Ground-state bootstrap of an anharmonic well in a magnetic field

A spinless particle of unit mass and charge moves in ℝ², with ħ = 1, in a uniform field B = 2 across the plane. H = ½(p − A)² + V, with A = ½B(−y, x) and
  V = 0.5x² + x⁴ − 0.5y² + 0.25y⁴ − 0.1y.
Bound the ground energy E₀ on both sides.

Bounds, including those on V and trial energies, are rounded outwards (lower ones down, upper ones up). Widths, growth factors and percentages come from the printed numbers, and keep two significant digits.

Expanded,
  H = 0.5p_x² + 0.5p_y² − xp_y + yp_x + x⁴ + 0.25y⁴ + x² − 0.1y.
Means are averaged over the symmetry x → −x with complex conjugation. The equations of motion are
  i[H, x] = p_x + y
  i[H, y] = p_y − x
  i[H, p_x] = p_y − 4x³ − 2x
  i[H, p_y] = −p_x − y³ + 0.1
and stationarity gives
  O = x: ⟨p_x⟩ + ⟨y⟩ = 0
  O = p_y: −⟨p_x⟩ − ⟨y³⟩ + 0.1 = 0
  O = xy: ⟨xp_y⟩ + ⟨yp_x⟩ − ⟨x²⟩ + ⟨y²⟩ = 0
  O = xp_x: ⟨p_x²⟩ + ⟨xp_y⟩ + ⟨yp_x⟩ − 4⟨x⁴⟩ − 2⟨x²⟩ = 0
  O = yp_y: ⟨p_y²⟩ − ⟨xp_y⟩ − ⟨yp_x⟩ − ⟨y⁴⟩ + 0.1⟨y⟩ = 0
No operator lowers the ground energy, so ⟨O†[H, O]⟩ ≥ 0:
  O = x − iy: −⟨xp_y⟩ + ⟨yp_x⟩ + ⟨x²⟩ + ⟨y²⟩ + 1 ≥ 0
  O = p_x + ip_y: −⟨p_x²⟩ − ⟨p_y²⟩ + 4⟨x³p_y⟩ − ⟨y³p_x⟩ + 2⟨xp_y⟩ + 0.1⟨p_x⟩ + 6⟨x²⟩ + 1.5⟨y²⟩ + 1 ≥ 0
  O = p_x − ip_y: ⟨p_x²⟩ + ⟨p_y²⟩ − 4⟨x³p_y⟩ + ⟨y³p_x⟩ − 2⟨xp_y⟩ − 0.1⟨p_x⟩ + 6⟨x²⟩ + 1.5⟨y²⟩ + 1 ≥ 0
  O = p_x − ix: −⟨p_x²⟩ + ⟨xp_y⟩ − ⟨yp_x⟩ − 4⟨x⁴⟩ + 4⟨x²⟩ + 1.5 ≥ 0
  O = p_y − iy: −⟨p_y²⟩ + ⟨xp_y⟩ − ⟨yp_x⟩ − ⟨y⁴⟩ + 1.5⟨y²⟩ + 0.1⟨y⟩ + 0.5 ≥ 0

The lowest Landau level and V ≥ −0.353, which a sum of squares proves, give E₀ ≥ 0.647. With mixed moments, H equals 0.93 + v†Gv, where the positive pivots of G's Gaussian elimination show that it is a sum of squares:
  v = (ip_y, p_x, y², x², y, ix, 1), G = [0.5, 0.382, 0.048, 0, 0.474, −0.5, −0.056; 0.382, 0.5, 0, 0, 0.5, −0.829, 0; 0.048, 0, 0.25, 0, 0, 0.031, −0.272; 0, 0, 0, 1, 0, 0, −0.233; 0.474, 0.5, 0, 0, 0.544, −0.771, −0.002; −0.5, −0.829, 0.031, 0, −0.771, 1.466, −0.036; −0.056, 0, −0.272, −0.233, −0.002, −0.036, 0.373], pivots ≈ 0.50, 0.21, 0.24, 1.0, 0.0015, 0.0055, 0.023
So E₀ ≥ 0.93.

By themselves, squares O†O with O above weight 2 add nothing, since their leading terms can't cancel. They count in the rows that impose both ⟨O†O⟩ ≥ 0 and ⟨O†[H, O]⟩ ≥ 0. The weights are 1 for x and y and 2 for each momentum. The table has the least and greatest ⟨H⟩ that the constraints allow, for all O up to a weight, from exactly checked semidefinite duals. The width between them is relative to E₀ − min V ≈ 1.63.

constraints | free moments | lower | upper | width | seconds
squares only | 16 | 0.95 | none | — | 0.02
both, weight 2 | 13 | 0.95 | 1.65 | 0.43 | 0.04
both, weight 3 | 27 | 1.2671 | 1.350 | 0.051 | 0.08
both, weight 4 | 43 | 1.275123 | 1.2788 | 0.0023 | 0.5
both, weight 5 | 70 | 1.27521203 | 1.2752221 | 6.2×10⁻⁶ | 2
both, weight 6 | 99 | 1.27521255 | 1.27521259 | 2.5×10⁻⁸ | 10

A trial state with 46 oscillator states a mode gives E₀ ≤ 1.27521257. With constraints left out at weight 4, each bound's distance from the opposite end of the best interval, [1.27521255, 1.27521257], grows by the factor in brackets:

restriction | lower | upper
momenta appear in no product | 1.247 (×310) | 1.65 (×100)
no product of two momenta | 1.27439 (×9.2) | 1.2823 (×2.0)
no O above weight 2 mixes variables | 1.2726 (×29) | 1.298 (×6.4)
⟨O†[H, O]⟩ ≥ 0 only to weight 3, stationarity kept | 1.2686 (×74) | 1.350 (×21)
⟨O†O⟩ only to weight 3 | 1.2707 (×50) | 1.319 (×12)

With ⟨H⟩ at most the trial state's energy, the constraints bound other means, beside uncertified values.

mean of | certified at weight 4 | an optimum with squares only
L = xp_y − yp_x | [0.2326, 0.2358] | 0.55
x² + y² | [0.8455, 0.8485] | 1.32
y | [0.2355, 0.2409] | 0.044
x² − y² | [−0.4206, −0.4177] | −0.85
(x² + y²)² | [1.3785, 1.3847] | 1.74

The trial states (x + iy)ᵐ exp(−(x² + y²)/4v) have energies
  m = 0: 0.25/v + v + 3.75v² ≤ 1.467 at v = 0.28
  m = 1: 0.5/v − 1 + 2v + 11.25v² ≤ 2.204 at v = 0.25
At B = 0, weight 4 and a trial state put the ground energy in [0.941866, 0.941930], so the diamagnetic shift is in [0.3332825, 0.3333466]. Keeping the zero-field state adds B²⟨x² + y²⟩/8 ≈ 0.471, which is 41% above the shift's upper bound. In other fields, at weight 4:

B | E₀ | ⟨xp_y − yp_x⟩
1 | [1.0306, 1.0347] | [0.1052, 0.1122]
3 | [1.6260, 1.6297] | [0.401, 0.420]
4 | [2.0366, 2.0408] | [0.683, 0.716]